Bounds from concavity in the symmetric periodic Anderson model on the two-leg ladder at n = 2

Spin-½ electrons move on an infinite one-dimensional lattice with sites A and B in each cell. Each site i also has a second orbital, labelled i′. Each cell's bonds, with the far end's cell offset in brackets, are of two types:
  α (legs): A–A(1), B–B(1), with t = 1
  β (rungs): A–B, with t = 1.5
Each site has three bonds.

  H = −Σ_bonds t T_ij + Σ_sites [(U₂/2) q_i′² − v T_ii′],

with T_ij = Σ_σ (c†_iσ c_jσ + h.c.) and q_i = n_i − 1. Here U₂ = 8 and v = 1.5. There are n = 2 electrons per site, or 4 per cell, and e is the ground-state energy per site. What do energy bounds at other values of v prove about w = ⟨∂H/∂v⟩ per site, in any ground state at v = 1.5?

Bounds on e and w are rounded outwards (lower ones down, upper ones up), and a tiny safety margin can shift even round values. Gaps come from the printed numbers.

Here w = −⟨T_ii′⟩, averaged over equivalent terms. The ground state at v = 1.5 is a trial state at any other v, so e(v) ≤ e(1.5) + (v − 1.5)w. A lower bound at a larger v therefore limits w from below, and one at a smaller v from above.

Lower bounds come from Anderson's argument. In a symmetry-averaged state equivalent terms have equal means, so one cell of H has the same mean as any cluster operator h with the same total coefficient for each type of term. That mean is at least the lowest level of h over all particle numbers, or the sum of these if several clusters share h. All sites are equivalent. The coefficients are optimized on the sites A0 B0 (I) and A0 A1 (II), and then on A0 A1 B1 A2, there with T_ij and S_i·S_j allowed on further pairs (S_i the spin at i), in 14 s a point. Sites are named by position, so B1 is site B of cell 1. Upper bounds are from matrix-product states of bond dimension up to 56. The gap between the two is given relative to the energy that the upper bound gains over uncorrelated sites, filled at random so as to minimize just the on-site terms.

At v = 1.5, with sites numbered from 1 as listed, the coefficients on two sites round to
  h on I = −1.29(T_11′ + T_22′)/2 − 1.5 T_12 + 3.43(q_1′² + q_2′²)/2.
  h on II = −1.71(T_11′ + T_22′)/2 − 2 T_12 + 4.57(q_1′² + q_2′²)/2.
With 0, 1, 2, … electrons the lowest levels are about 3.43, 1.17, −0.95, −2.44, −3.310, −2.44, −0.95, 1.17, 3.43 on I; 4.57, 1.56, −1.26, −3.25, −4.408, −3.25, −1.26, 1.56, 4.57 on II. The proved minima give e ≥ [−3.3099 − 4.4078]/2 ≥ −3.859.

At v = 3, the coefficients on two sites round to
  h on I = −2.57(T_11′ + T_22′)/2 − 1.5 T_12 + 3.43(q_1′² + q_2′²)/2.
  h on II = −3.43(T_11′ + T_22′)/2 − 2 T_12 + 4.57(q_1′² + q_2′²)/2.
The levels are about 3.43, 0.53, −2.17, −3.86, −4.644, −3.86, −2.17, 0.53, 3.43 on I; 4.57, 0.71, −2.90, −5.15, −6.197, −5.15, −2.90, 0.71, 4.57 on II. The proved minima give e ≥ [−4.6437 − 6.1974]/2 ≥ −5.421.

The table's other lower bounds, including all those on 4 sites, come from separate certificates that are not shown. Unless stated otherwise, what follows uses the better lower bound in each row.
v | lower bound, 2 sites | lower bound, 4 sites | upper bound | uncorrelated sites | gap
0 | −3.501 | −2.062 | – | – | –
0.375 | −3.519 | −2.087 | – | – | –
0.75 | −3.579 | −2.169 | −1.775 | −0.500 | 31%
1.125 | −3.688 | −2.328 | – | – | –
1.5 | −3.859 | −2.597 | −2.368 | −1.606 | 30%
2.25 | −4.461 | −3.489 | – | – | –
3 | −5.421 | −4.712 | −4.689 | −4.325 | 6.3%
4.5 | −7.914 | −7.464 | – | – | –
6 | −10.680 | −10.346 | – | – | –

The chords from v = 1.5 are:
  to 0: w ≤ (−2.368 + 2.062)/1.5 ≤ −0.204
  to 0.375: w ≤ (−2.368 + 2.087)/1.125 ≤ −0.249
  to 0.75: w ≤ (−2.368 + 2.169)/0.75 ≤ −0.265
  to 1.125: w ≤ (−2.368 + 2.328)/0.375 ≤ −0.106
  to 2.25: w ≥ (−3.489 + 2.368)/0.75 ≥ −1.495
  to 3: w ≥ (−4.712 + 2.368)/1.5 ≥ −1.563
  to 4.5: w ≥ (−7.464 + 2.368)/3 ≥ −1.699
  to 6: w ≥ (−10.346 + 2.368)/4.5 ≥ −1.773
So −1.495 ≤ w ≤ −0.265, from v = 2.25 and 0.75. The trial state has −1.166 (uncertified). With two sites the range is −1.848 to 0.756. The short chord to 1.125 is not the best, and over so small a step the gap 0.229 amounts to 0.61 in w.

At v = 0.75 the best chords go to 1.5 and 0: w ≥ (−2.597 + 1.775)/0.75 ≥ −1.096 and w ≤ (−1.775 + 2.062)/0.75 ≤ 0.383, against −0.425 in the trial state.
At v = 3 the best chords go to 4.5 and 2.25: w ≥ (−7.464 + 4.689)/1.5 ≥ −1.850 and w ≤ (−4.689 + 3.489)/0.75 ≤ −1.600, against −1.768 in the trial state.
Thus w falls by at least 0.504 from v = 0.75 to 3. Concavity also fills in the table: e(1.875) is at least the average of −2.597 and −3.489, so at least −3.043, and at most −2.368 + 0.375 × (−0.265) ≤ −2.467.